Density-matrix bounds for cyanogen iodide (ICN) as I–C–N bends, (8e, 8o)

The model geometry is linear, with these bond lengths in Å: C–I 2.00; C–N 1.16. From there the angle I–C–N is set to θ = 90°, 105°, 120°, 135°, 150°, 165° and 180°. At each point H is the Coulomb Hamiltonian of 8 electrons in the 8 natural orbitals of a ¹A′ CASSCF/def2-SVP (core potential on I) solution, with 15 inner orbitals (11 a′, 4 a″) kept full. This finite model is defined by its integrals in double precision, and its lower bounds say nothing about the continuum.

Orbitals at 165° (Cs labels; main atomic weights):
1 (a′): σ(C–N); N 2p 57%, C 2s 21%
2 (a′): σ(C–I); I 5p 44%, C 2p 30%
3 (a″): π(C–N); N 2p 52%, C 2p 47%
4 (a′): in-plane π(C–N); N 2p 51%, C 2p 46%
5 (a′): in-plane π*(C–N); C 2p 47%, N 2p 46%
6 (a″): π*(C–N); C 2p 51%, N 2p 47%
7 (a′): σ*(C–I); I 5p 44%, C 2s 33%
8 (a′): σ*(C–N); C 2p 36%, N 2p 20%, N 2s 20%

E(θ) is H's lowest singlet eigenvalue, in millihartree (mEh) from −388.851 hartree. The correlation energy will mean its depth below the restricted Hartree–Fock solution of H that is reached from Φ, the closed-shell determinant of these orbitals with most weight in that state. How do the lower bounds hold up along this path, and do MP2 or coupled cluster fall below them?

Energy bounds are rounded outwards (lower ones down, upper ones up), and MP2, CCSD and CCSD(T) energies towards E. The bounds' gaps, and the percentages that follow, come from the printed numbers.

⟨H⟩ is linear in the one- and two-electron density matrices (the moments), so its minimum under conditions that every state obeys is a lower bound, here certified in interval arithmetic. The minimizing moments are called the optimum. With annihilators a, occupations n = a†a and their total N, ⟨B†B⟩ ≥ 0 for any linear combination B of monomials aa (D), a†a† (Q) or a†a (G). For aaa (T1) or a†aa (T2), the three-electron terms cancel in ⟨B†B + BB†⟩ ≥ 0. The moments are spin-invariant, and obey the sum rules ⟨X(N − 8)⟩ = ⟨XS_z⟩ = 0 for X = 1 or a†a.

Full CI gives the trial state Ψ (¹A′), which is numerically exact, so the gaps below are the lower bounds' own slack.
θ | natural occupations | weight of Φ | correlation energy | E ≤
90° | 1.98 1.97 1.94 1.93 0.08 0.06 0.03 0.02 | 0.91 | 142 | −56.460
105° | 1.98 1.97 1.93 1.91 0.10 0.07 0.03 0.02 | 0.90 | 154 | −88.789
120° | 1.98 1.97 1.93 1.91 0.09 0.07 0.03 0.02 | 0.90 | 156 | −114.083
135° | 1.98 1.97 1.93 1.92 0.08 0.07 0.03 0.02 | 0.91 | 155 | −132.222
150° | 1.98 1.97 1.94 1.93 0.07 0.06 0.03 0.02 | 0.91 | 153 | −144.258
165° | 1.98 1.97 1.94 1.93 0.07 0.06 0.03 0.02 | 0.91 | 151 | −151.135
180° | 1.98 1.97 1.94 1.94 0.06 0.06 0.03 0.02 | 0.91 | 150 | −153.380

Lower bounds, with each gap as a share of the correlation energy:
θ | DQ | DQG | DQG+T1 | DQG+T1+T2
90° | −931 (616%) | −77.0 (14%) | −63.83 (5.2%) | −57.485 (0.72%)
105° | −957 (564%) | −108.23 (13%) | −95.94 (4.6%) | −89.919 (0.73%)
120° | −968 (547%) | −132.34 (12%) | −120.90 (4.4%) | −115.214 (0.73%)
135° | −977 (545%) | −149.29 (11%) | −138.69 (4.2%) | −133.315 (0.71%)
150° | −985 (550%) | −160.28 (10%) | −150.39 (4.0%) | −145.303 (0.68%)
165° | −989 (555%) | −166.41 (10%) | −157.02 (3.9%) | −152.144 (0.67%)
180° | −991 (558%) | −168.37 (10%) | −159.16 (3.9%) | −154.378 (0.67%)
mean seconds | 0.2 | 0.4 | 0.9 | 6.5

Next is the DQG optimum, uncertified. An eigenvalue is the least value of a condition's mean square over B with coefficients of norm 1 (– if above −10⁻⁵).
θ | DQG gap | largest difference from Ψ's occupations | T1 eigenvalue | T2 eigenvalue | gap closed by T1
90° | 20.54 | 0.015 | −0.013 | −0.018 | 64%
105° | 19.441 | 0.018 | −0.012 | −0.016 | 63%
120° | 18.257 | 0.018 | −0.011 | −0.015 | 63%
135° | 17.068 | 0.017 | −0.0097 | −0.013 | 62%
150° | 16.022 | 0.014 | −0.0092 | −0.012 | 62%
165° | 15.275 | 0.011 | −0.0089 | −0.012 | 61%
180° | 14.99 | 0.0097 | −0.0087 | −0.012 | 61%

At 90°, where the DQG gap is largest in mEh, Ψ has the leading weights |22220000⟩ 0.912, |22111100⟩ 0.018, |22202000⟩ 0.018 (digits are occupations of that point's natural orbitals, in order). The DQG optimum violates T2, for example on orbitals 3 [π(C–N)], 4 [in-plane π(C–N)], 5 [in-plane π*(C–N)] and 6 [π*(C–N)]. Take B₁ = a†₅↓a₆↑a₄↑ and B₂ = a†₄↓a₄↑a₃↑ (braces are anticommutators).
rounded mean of | Ψ | DQG
{B₁†, B₁} = n₄↑(1−n₅↓)n₆↑ + (1−n₄↑)n₅↓(1−n₆↑) = n₅↓ − n₄↑n₅↓ + n₄↑n₆↑ − n₅↓n₆↑ | 0.0385 | 0.0395
{B₂†, B₂} = n₃↑n₄↑(1−n₄↓) + (1−n₃↑)(1−n₄↑)n₄↓ | 0.0078 | 0.0027
{B₁†, B₂} = −[n₄↑ + (1−n₄↑)]a†₄↓a†₆↑a₅↓a₃↑ = −a†₄↓a†₆↑a₅↓a₃↑ | 0.0136 | 0.0150
In the last column the cross term's size exceeds the Cauchy–Schwarz limit √(0.0395×0.0027) = 0.0103. For B = B₁ − 2B₂, ⟨B†B + BB†⟩ = 0.0395 + 4×0.0027 − 4×0.0150 = −0.0097, against 0.0153 in Ψ. Alone, this 2×2 block gains next to nothing.

That optimum also violates T1, for example on orbitals 3 [π(C–N)], 4 [in-plane π(C–N)] and 6 [π*(C–N)]. Take B₁ = a₆↑a₄↓a₃↑ and B₂ = a₆↓a₄↑a₃↑.
rounded mean of | Ψ | DQG
{B₁†, B₁} = n₃↑n₄↓n₆↑ + (1−n₃↑)(1−n₄↓)(1−n₆↑) = 1 − n₃↑ − n₄↓ − n₆↑ + n₃↑n₄↓ + n₃↑n₆↑ + n₄↓n₆↑ | 0.0043 | 0.0038
{B₂†, B₂} = n₃↑n₄↑n₆↓ + (1−n₃↑)(1−n₄↑)(1−n₆↓) | 0.0083 | 0.0034
{B₁†, B₂} = [n₃↑ + (1−n₃↑)]a†₄↓a†₆↑a₆↓a₄↑ = a†₄↓a†₆↑a₆↓a₄↑ | 0.0030 | 0.0056
In the last column the cross term's size exceeds the Cauchy–Schwarz limit √(0.0038×0.0034) = 0.0036. For B = B₁ − B₂, ⟨B†B + BB†⟩ = 0.0038 + 0.0034 − 2×0.0056 = −0.0040, against 0.0066 in Ψ. Alone, this 2×2 block gains next to nothing.

At 165°, Ψ has the leading weights |22220000⟩ 0.914, |22111100⟩ 0.018, |22202000⟩ 0.016. The DQG optimum violates T2, for example on orbitals 2 [σ(C–I)], 3 [π(C–N)], 6 [π*(C–N)] and 7 [σ*(C–I)]. Take B₁ = a†₃↓a₆↓a₂↑ and B₂ = a†₂↓a₇↓a₂↑.
rounded mean of | Ψ | DQG
{B₁†, B₁} = n₂↑(1−n₃↓)n₆↓ + (1−n₂↑)n₃↓(1−n₆↓) = n₃↓ − n₂↑n₃↓ + n₂↑n₆↓ − n₃↓n₆↓ | 0.0418 | 0.0391
{B₂†, B₂} = n₂↑(1−n₂↓)n₇↓ + (1−n₂↑)n₂↓(1−n₇↓) | 0.0036 | 0.0002
{B₁†, B₂} = −[n₂↑ + (1−n₂↑)]a†₂↓a†₆↓a₇↓a₃↓ = −a†₂↓a†₆↓a₇↓a₃↓ | −0.0078 | −0.0097
In the last column the cross term's size exceeds the Cauchy–Schwarz limit √(0.0391×0.0002) = 0.0028. For B = B₁ + 3B₂, ⟨B†B + BB†⟩ = 0.0391 + 9×0.0002 − 6×0.0097 = −0.0173, against 0.0274 in Ψ. Alone, this 2×2 block gives E ≥ −166.15, closing 1.7% of the gap.

That optimum also violates T1, for example on orbitals 2 [σ(C–I)], 5 [in-plane π*(C–N)], 7 [σ*(C–I)] and 8 [σ*(C–N)]. Take B₁ = a₈↑a₅↑a₂↓ and B₂ = a₇↑a₅↑a₂↓.
rounded mean of | Ψ | DQG
{B₁†, B₁} = n₂↓n₅↑n₈↑ + (1−n₂↓)(1−n₅↑)(1−n₈↑) = 1 − n₂↓ − n₅↑ − n₈↑ + n₂↓n₅↑ + n₂↓n₈↑ + n₅↑n₈↑ | 0.0136 | 0.0087
{B₂†, B₂} = n₂↓n₅↑n₇↑ + (1−n₂↓)(1−n₅↑)(1−n₇↑) | 0.0031 | −0.0006
{B₁†, B₂} = [n₂↓n₅↑ − (1−n₂↓)(1−n₅↑)]a†₈↑a₇↑ = −(1 − n₂↓ − n₅↑)a†₈↑a₇↑ | −0.0038 | −0.0038
The last column's −0.0006 for B₂ is already impossible, and the cross term makes it worse. For B = B₁ + 2B₂, ⟨B†B + BB†⟩ = 0.0087 − 4×0.0006 − 4×0.0038 = −0.0089, against 0.0108 in Ψ. Alone, this 2×2 block gives E ≥ −166.37, closing 0.3% of the gap.

At 180°, Ψ has the leading weights |22220000⟩ 0.915, |22111100⟩ 0.018, |22200200⟩ 0.015. The DQG optimum violates T2, for example on orbitals 2 [σ(C–I)], 3 [π(C–N)], 5 [π*(C–N)] and 7 [σ*(C–I)]. Take B₁ = a†₃↓a₅↓a₂↑ and B₂ = a†₂↓a₇↓a₂↑.
rounded mean of | Ψ | DQG
{B₁†, B₁} = n₂↑(1−n₃↓)n₅↓ + (1−n₂↑)n₃↓(1−n₅↓) = n₃↓ − n₂↑n₃↓ + n₂↑n₅↓ − n₃↓n₅↓ | 0.0418 | 0.0377
{B₂†, B₂} = n₂↑(1−n₂↓)n₇↓ + (1−n₂↑)n₂↓(1−n₇↓) | 0.0035 | 0.0001
{B₁†, B₂} = −[n₂↑ + (1−n₂↑)]a†₂↓a†₅↓a₇↓a₃↓ = −a†₂↓a†₅↓a₇↓a₃↓ | 0.0078 | 0.0098
In the last column the cross term's size exceeds the Cauchy–Schwarz limit √(0.0377×0.0001) = 0.0019. For B = B₁ − 3B₂, ⟨B†B + BB†⟩ = 0.0377 + 9×0.0001 − 6×0.0098 = −0.0202, against 0.0265 in Ψ. Alone, this 2×2 block, the better of two tried, gives E ≥ −168.07, closing 2.0% of the gap.

MP2, CCSD (iterated from the CISD amplitudes) and CCSD(T) are floating-point values for the same H, on the restricted Hartree–Fock solution that Φ relaxes to.
θ | HOMO–LUMO gap (hartree) | MP2 | CCSD | CCSD(T)
90° | 0.65 | −44.5 | −53.4 | −55.09
105° | 0.62 | −78.0 | −85.7 | −87.09
120° | 0.62 | −105.4 | −111.4 | −112.25
135° | 0.65 | −124.7 | −129.9 | −130.42
150° | 0.68 | −137.3 | −142.1 | −142.52
165° | 0.71 | −144.4 | −149.1 | −149.46
180° | 0.72 | −146.7 | −151.40 | −151.72
All the values shown lie above the upper bounds, and so above E.

One point's lower bound and another's upper bound enclose E(90°) − E(180°), which the trial energies put at 96.92.
conditions | at least | at most | width over that
DQG | −77.0 − (−153.380) = 76.38 | −56.460 − (−168.37) = 111.91 | 37%
DQG+T1 | −63.83 − (−153.380) = 89.55 | −56.460 − (−159.16) = 102.7 | 14%
DQG+T1+T2 | −57.485 − (−153.380) = 95.895 | −56.460 − (−154.378) = 97.918 | 2.1%
DQG+T1+T2 proves that 180° is the lowest of these points in this orbital space, whereas DQG+T1 cannot rule out 165°.